A Schur complement for hard-core bosons on a wheel with five spokes

The bonds ⟨ij⟩ are 1–2, 1–5, 1–6, 2–3, 2–6, 3–4, 3–6, 4–5, 4–6, 5–6. N bosons, at most one to a site, have H = Σ [V nᵢnⱼ − t(bᵢ†bⱼ + bⱼ†bᵢ)]. Enclose the lowest eigenvalue E₀ for
  (a) N = 3; t = 2; V = 1
  (b) N = 3; t = 1; V = 1
  (c) N = 3; t = 1; V = 3

Bounds, including intermediate ones, are rounded outwards (lower ones down, upper ones up). Percentages come from the rounded numbers as printed.

(a) No off-diagonal element is positive, so by Perron–Frobenius some ground state is nonnegative and has every symmetry. Up to the site permutations (1 2 3 4 5) and (1 2)(3 5), the amplitudes (with their weights) are ψ₁ on 111000 (5), ψ₂ on 110100 (5), ψ₃ on 110001 (5), ψ₄ on 101001 (5). The weight w counts the configurations that share an amplitude. H is symmetric for the squared norm Σ wψ², and ⟨H⟩ = Σ wψ(Hψ)/Σ wψ². On the amplitudes, H acts as
  (Hψ)₁ = 2ψ₁ − 4ψ₂ − 4ψ₃ − 2ψ₄
  (Hψ)₂ = −4ψ₁ − 3ψ₂ − 2ψ₃ − 4ψ₄
  (Hψ)₃ = −4ψ₁ − 2ψ₂ + 3ψ₃ − 4ψ₄
  (Hψ)₄ = −2ψ₁ − 4ψ₂ − 4ψ₃ − 2ψ₄

Single out ψ₂, which has the lowest diagonal entry. Call its index a, and write Hₐₖ for the coefficient of ψₖ in (Hψ)ₐ. The block Q of the other amplitudes has no positive off-diagonal element. So for any positive vector u, it exceeds the diagonal matrix of the ratios dₖ = (Qu)ₖ/uₖ by a sum of squares. Eliminating those amplitudes then proves H ≥ E, if E is below every dₖ and Σₖ HₐₖHₖₐ/(dₖ − E) ≤ Hₐₐ − E. With u = (1, …, 1) the ratios are −4, −5, −8, and E = −11.13 passes:
  16/(−4 + 11.13) + 4/(−5 + 11.13) + 16/(−8 + 11.13) ≤ 8.0084 ≤ −3 + 11.13 = 8.13.

With u = (8, 8, 11) the ratios are −19/4, −13/2, −70/11, and E = −10.56 passes:
  16/(−19/4 + 10.56) + 4/(−13/2 + 10.56) + 16/(−70/11 + 10.56) ≤ 7.5520 ≤ −3 + 10.56 = 7.56.

For an upper bound, ψ = (7, 10, 6, 9) has Hψ = (−68, −106, −66, −96) and ⟨H⟩ = (−2380 − 5300 − 1980 − 4320)/(245 + 500 + 180 + 405) = −1398/133 ≤ −10.5112. Second-order perturbation theory, Hₐₐ − Σₖ HₐₖHₖₐ/(Hₖₖ − Hₐₐ), gives −3 − 16/5 − 2/3 − 16 ≈ −22.867, provably too low.

Hence −10.56 ≤ E₀ ≤ −10.5112, a gap of 0.42% of the trial energy's depth below the best unsymmetrized configuration (at 1). Numerically (uncertified) E₀ ≈ −10.5216, so the lower bound has 79% of the slack.

(b) Now
  (Hψ)₁ = 2ψ₁ − 2ψ₂ − 2ψ₃ − ψ₄
  (Hψ)₂ = −2ψ₁ − ψ₂ − ψ₃ − 2ψ₄
  (Hψ)₃ = −2ψ₁ − ψ₂ + 3ψ₃ − 2ψ₄
  (Hψ)₄ = −ψ₁ − 2ψ₂ − 2ψ₃

Single out ψ₂. With u = (1, …, 1) the ratios are −1, −1, −3, and E = −4.71 passes:
  4/(−1 + 4.71) + 1/(−1 + 4.71) + 4/(−3 + 4.71) ≤ 3.6869 ≤ −1 + 4.71 = 3.71.

With u = (7, 6, 9) the ratios are −1, −7/3, −19/9, and E = −4.41 passes:
  4/(−1 + 4.41) + 1/(−7/3 + 4.41) + 4/(−19/9 + 4.41) ≤ 3.3946 ≤ −1 + 4.41 = 3.41.

For an upper bound, ψ = (6, 10, 5, 8) has Hψ = (−26, −43, −23, −36) and ⟨H⟩ = (−780 − 2150 − 575 − 1440)/(180 + 500 + 125 + 320) = −989/225 ≤ −4.3955. Second-order perturbation theory gives −1 − 4/3 − 1/4 − 4 ≈ −6.583, provably too low.

Hence −4.41 ≤ E₀ ≤ −4.3955, a gap of 0.27% of the trial energy's depth below the best unsymmetrized configuration (at 1). Numerically E₀ ≈ −4.3976, so the lower bound has 86% of the slack.

(c) Now
  (Hψ)₁ = 6ψ₁ − 2ψ₂ − 2ψ₃ − ψ₄
  (Hψ)₂ = −2ψ₁ + ψ₂ − ψ₃ − 2ψ₄
  (Hψ)₃ = −2ψ₁ − ψ₂ + 9ψ₃ − 2ψ₄
  (Hψ)₄ = −ψ₁ − 2ψ₂ − 2ψ₃ + 4ψ₄

Single out ψ₂. With u = (1, …, 1) the ratios are 3, 5, 1, and E = −1.58 passes:
  4/(3 + 1.58) + 1/(5 + 1.58) + 4/(1 + 1.58) ≤ 2.5758 ≤ 1 + 1.58 = 2.58.

With u = (3, 2, 4) the ratios are 10/3, 2, 9/4, and E = −1.3 passes:
  4/(10/3 + 1.3) + 1/(2 + 1.3) + 4/(9/4 + 1.3) ≤ 2.2932 ≤ 1 + 1.3 = 2.3.

For an upper bound, ψ = (3, 7, 2, 4) has Hψ = (−4, −9, −3, −5) and ⟨H⟩ = (−60 − 315 − 30 − 100)/(45 + 245 + 20 + 80) = −101/78 ≤ −1.2948. Second-order perturbation theory gives 1 − 4/5 − 1/8 − 4/3 ≈ −1.258, provably too high.

Hence −1.3 ≤ E₀ ≤ −1.2948, a gap of 0.12% of the trial energy's depth below the best unsymmetrized configuration (at 3). Numerically E₀ ≈ −1.29516, so the lower bound has 93% of the slack.